7 to 58 fermions held together by a logarithmic potential in two dimensions

N identical fermions move in the two-dimensional continuum at zero total momentum, with H = Σpᵢ²/2m + Σv(rᵢⱼ) over all pairs and v(r) = ln r. Units are ħ = m = 1. They have four spin states. Bound the bottom E of the spectrum when these hold 2 + 2 + 2 + 1, 3 + 3 + 3 + 2, 9 + 9 + 9 + 9 or 15 + 15 + 14 + 14 particles.

Bounds are rounded outwards (lower ones down, upper ones up), with each boson energy in the summary rounded up. Gaps come from the printed numbers.

Pairs. At zero total momentum H is the sum over pairs of ap² + v with a = 2/N (Hall–Post), so an even pair is above that operator's lowest even level, and an odd pair above its lowest odd one. Even pairs outnumber odd ones by at most Σ(column − row) over the Young diagram whose columns are the spin populations.
Stars. H is also half the sum, over each choice of a central particle, of the others moving independently around it in ap² + v with a = 1/(N − 1) (Lévy-Leblond). They must fill its levels by Pauli's rule. Let Fₙ be the sum of the lowest n states; labels such as 1p count the levels within a partial wave. A spin state with n particles then contributes [(N − n)Fₙ + nFₙ₋₁]/2.
Upper bounds come from determinants of oscillator orbitals, the lowest being exp(−r²/2s), filled in the order x, y, xx, xy, …. With Q quanta, their internal kinetic energy is (Q + (N − 1))/2s, and their potential energy is a sum of Talmi integrals Iₖ, the means of v in the densities r²ᵏ exp(−r²/2s). As v is concave in r², any tangent α + λr² lies above it, and that solvable problem bounds E from the same side (envelope theory).

N = 2 + 2 + 2 + 1. At a = 2/7 the even and odd levels are at least −0.0999 and 0.7598. The diagram gives 6, so on average at least 7.5 of the 21 pairs are odd, and E ≥ 13.5 × (−0.0999) + 7.5 × 0.7598 ≥ 4.34. At a = 1/6 the lowest states are at or above −0.3694 (1s) and 0.4903 (1p ×2), so E ≥ 7.5 F₂ + 6 F₁ = 7.5 × 0.1209 + 6 × (−0.3694) ≥ −1.31. The determinant has Q = 3 and ⟨H⟩ = 4.5/s + (51/4)I₀ + 6I₁ + (9/4)I₂. At s = 0.429, I₀, I₁, … ≈ −0.3652, 0.1348, 0.3848, so ⟨H⟩ ≈ 10.49 − 2.98 and E ≤ 7.51. The tangent at r = 1.13 has α ≈ −0.3778 and λ ≈ 0.3916, so E ≤ 21α + 9√(14λ) ≤ 13.14.

N = 3 + 3 + 3 + 2. At a = 2/11 the even and odd levels are at least −0.3259 and 0.5338. The diagram gives 5, so at least 25 of the 55 pairs are odd, and E ≥ 30 × (−0.3259) + 25 × 0.5338 ≥ 3.56. At a = 1/10 the lowest states are at or above −0.6248 (1s) and 0.2348 (1p ×2), so E ≥ 12 F₃ + 9 F₂ + F₁ = 12 × (−0.1552) + 9 × (−0.3900) + 1 × (−0.6248) ≥ −6.00. The determinant has Q = 7 and ⟨H⟩ = 8.5/s + (51/2)I₀ + (41/2)I₁ + 9I₂. At s = 0.309, I₀, I₁, … ≈ −0.5292, −0.02924, 0.2208, so ⟨H⟩ ≈ 27.51 − 12.11 and E ≤ 15.40. The tangent at r = 1.03 has α ≈ −0.4704 and λ ≈ 0.4713, so E ≤ 55α + 17√(22λ) ≤ 28.87.

N = 9 + 9 + 9 + 9. At a = 1/18 the even and odd levels are at least −0.9187 and −0.0590. The diagram gives −90, so at least 360 of the 630 pairs are odd, and E ≥ 270 × (−0.9187) + 360 × (−0.0590) ≥ −269.3. At a = 1/35 the lowest states are at or above −1.2512 (1s), −0.3915 (1p ×2), −0.1165 (2s), 0.0666 (1d ×2), 0.2318 (2p ×2) and 0.3801 (1f ×2), so E ≥ 54 F₉ + 18 F₈ = 54 × (−1.1738) + 18 × (−1.5539) ≥ −91.4. The determinant has Q = 68 and ⟨H⟩ = 51.5/s + ⟨V⟩. At s = 0.163, ⟨H⟩ ≈ 316.0 − 166.3 and E ≤ 149.7. The tangent at r = 0.98 has α ≈ −0.5202 and λ ≈ 0.5206, so E ≤ 630α + 103√(72λ) ≤ 302.9.

N = 15 + 15 + 14 + 14. At a = 1/29 the even and odd levels are at least −1.158 and −0.298. The diagram gives −307, so at least 980 of the 1653 pairs are odd, and E ≥ 673 × (−1.158) + 980 × (−0.298) ≥ −1072. At a = 1/57 the lowest states are at or above −1.496 (1s), −0.636 (1p ×2), −0.361 (2s), −0.178 (1d ×2), −0.013 (2p ×2), 0.136 (1f ×2), 0.155 (3s), 0.254 (2d ×2) and 0.372 (3p ×2), so E ≥ 43 F₁₅ + 59 F₁₄ + 14 F₁₃ = 43 × (−1.832) + 59 × (−2.204) + 14 × (−2.576) ≥ −245. The determinant has Q = 152 and ⟨H⟩ = 104.5/s + ⟨V⟩. At s = 0.126, ⟨H⟩ ≈ 829.4 − 468.8 and E ≤ 361. The tangent at r = 0.963 has α ≈ −0.5377 and λ ≈ 0.5392, so E ≤ 1653α + 209√(116λ) ≤ 765.

Summary. The first bound puts every pair in the even level. The gap is between the best lower bound and the upper one, relative to the trial state's kinetic energy.
N | no Pauli rule | parity | stars | upper bound | gap
2 + 2 + 2 + 1 | −2.10 | 4.34 | −1.31 | 7.51 | 30% (parity)
3 + 3 + 3 + 2 | −17.93 | 3.56 | −6.00 | 15.40 | 43% (parity)
9 + 9 + 9 + 9 | −578.8 | −269.3 | −91.4 | 149.7 | 76% (stars)
15 + 15 + 14 + 14 | −1915 | −1072 | −245 | 361 | 73% (stars)
Subtracting the energy of a Gaussian state of as many bosons proves that antisymmetry costs at least 4.34 + 1.43 = 5.77 for N = 7, 3.56 + 16.19 = 19.75 for N = 11, −91.4 + 558.9 = 467.5 for N = 36 and −245 + 1860 = 1615 for N = 58.